²³Na in the d5/2–s1/2–d3/2 shell model with a surface delta force, spin 5/2

²³Na is modelled as three protons and four neutrons outside an inert ¹⁶O core, in the finite basis of the orbits 0d5/2, 1s1/2 and 0d3/2 at ε = 0, 0.9 and 5.1 MeV. They interact only through the surface delta force −4πA δ(Ω₁₂), with all radial integrals set to 1 and A = 0.8 MeV for pairs of isospin 0 and 0.7 MeV for isospin 1. Bound E, the lowest of the 2,361 levels with spin I = 5/2.

Bounds are rounded outwards (lower ones down, upper ones up). Gaps come from the printed numbers, and each set of other percentages is rounded to sum to 100%, counting any unlisted rest.

Diagonal elements of the interaction V, in MeV:
d5/2–d5/2, J = 0…5: −2.10, −1.30, −0.48, −0.73, −0.20, −1.14
d5/2–s1/2, J = 2, 3: −0.64, −1.60 (T = 0) and −0.84, 0 (T = 1)
d5/2–d3/2, J = 1…4: −2.88, −1.14, −0.59, −1.14 (T = 0) and 0, −0.24, 0, −0.80 (T = 1)
s1/2–s1/2, J = 0, 1: −0.70, −0.80
s1/2–d3/2, J = 1, 2: −1.60, −0.96 (T = 0) and 0, −0.56 (T = 1)
d3/2–d3/2, J = 0…3: −1.40, −0.96, −0.28, −0.96
Between J = 0 pairs in d5/2, s1/2, d3/2, V ≈ [−2.10, −1.21, −1.71; −1.21, −0.70, −0.99; −1.71, −0.99, −1.40].

Average over all determinants of protons (d5/2)³, neutrons (d5/2)⁴. Pair counts times means of the unrounded V, isospin 0 then 1, are 7·(−1.029) + 14·(−0.420) for d5/2–d5/2. With Σε = 0, this centroid, taken without regard to spin, is −13.08.

H is the sum over 21 pairs of V + (ε₁ + ε₂)/6, whose lowest eigenvalues, with their (J, T), are at least −4.227 (1, 0), −3.708 (0, 1), −2.542 (3, 0) and −2.050 (2, 0). So E ≥ 21·(−4.227) ≥ −88.77. By Sasaki's bound one pair state holds at most (7 − 1)/2 = 3 pairs, so filling the multiplets gives E ≥ 9·(−4.227) + 9·(−3.708) + 3·(−2.542) ≥ −79.05.

Minimizing ⟨H⟩ over two-body density matrices that obey necessary conditions gives a lower bound. Coupled to good angular momentum, the matrix has 63 entries, with ⟨I²⟩ = 35/4 (which fixes the spin only on average) and ⟨T²⟩ ≥ 3/4. D, Q and G require ⟨O†O⟩ ≥ 0 for O = aa, a†a† and a†a, and T1 and T2 require ⟨O†O + OO†⟩ ≥ 0 for a†a†a† and a†a†a, in blocks labelled by the rank and isospin of O. Where a row's optimum clearly violates a block not yet imposed, one is named.
conditions | blocks, largest size | E ≥ | gap | violated eigenvalue | time
D | 10, 5 | −55.80 | 346% | G(1, 0): −2.0 | 30 ms
DQ | 20, 5 | −55.80 | 346% | G(1, 0): −2.0 | 40 ms
DG | 22, 8 | −29.13 | 68% | T2(5/2, 1/2): −0.17 | 60 ms
DQG | 32, 8 | −29.13 | 68% | T2(5/2, 1/2): −0.17 | 70 ms
+T1 | 45, 22 | −28.92 | 65% | T2(3/2, 1/2): −0.13 | 0.1 s
+T2 | 60, 66 | −25.81 | 33% | – | 0.8 s
From above, diagonalization (10,014 states, 0.7 s) gives −22.66. So −25.81 ≤ E ≤ −22.66 MeV, with the lower bound from the +T2 row, whose own certificate isn't printed. Gaps to that upper bound are shares of 9.58 MeV, the trial state's gain below the centroid.

In the trial state, the DQG certificate's squares make up its gap of 6.47 MeV (G 88%, D 12%). Of its 12 G blocks, these matter most. Listed, from unrounded values, are the lowest eigenvalue at the DQ optimum, the MeV lost if the block is dropped, its squares' value in the trial state, and the main transitions in its leading square.
block | eigenvalue | loss | value | transitions
(1, 0) | −2.01 | 2.8 | 0.31 | 53% d3/2→d5/2, 29% d3/2→d3/2, 9% s1/2→s1/2
(2, 1) | −0.21 | 1.9 | 1.05 | 37% d3/2→s1/2, 23% s1/2→d5/2, 18% d3/2→d5/2
(3, 0) | −1.12 | 1.8 | 1.18 | 32% d3/2→d5/2, 26% d5/2→s1/2, 24% s1/2→d5/2
(1, 1) | −0.84 | 1.6 | 1.13 | 52% d3/2→d5/2, 22% d5/2→d5/2, 10% d5/2→d3/2
(2, 0) | −1.12 | 0.95 | 0.61 | 46% d3/2→s1/2, 30% d3/2→d5/2, 12% s1/2→d3/2
(3, 1) | −0.13 | 0.64 | 1.40 | 28% d5/2→d5/2, 23% d5/2→s1/2, 23% d3/2→d5/2
(0, 1) | −0.58 | 0.0075 | 0.03 | 85% d3/2→d3/2, 14% d5/2→d5/2

The orbits' occupations (uncertified), and the number of pairs in the fullest J = 0 isotriplet:
optimum | d5/2 | s1/2 | d3/2 | pairs
DQ | 4.36 | 1.61 | 1.03 | 13.50
DQG | 4.63 | 1.56 | 0.82 | 2.22
+T1 | 4.63 | 1.43 | 0.94 | 2.26
+T2 | 4.88 | 1.52 | 0.60 | 1.81
diagonalization | 5.23 | 1.31 | 0.46 | 1.67

The lowest level of each of these spins, with the same H, has these two lower bounds and upper bound:
I | DQG | +T2 | E ≤
1/2 | −29.58 | −26.43 | −22.39
3/2 | −29.43 | −26.25 | −23.00
5/2 | −29.13 | −25.81 | −22.66
7/2 | −28.67 | −25.12 | −21.61
9/2 | −28.04 | −24.17 | −20.70
11/2 | −27.23 | −22.90 | −19.10
13/2 | −26.22 | −21.24 | −18.25
These figures can't order I = 1/2, 5/2, 7/2 or 9/2 against I = 3/2. Above the I = 3/2 level, I = 11/2 lies at 0.10 to 7.15 and I = 13/2 lies at 1.76 to 8.00 MeV.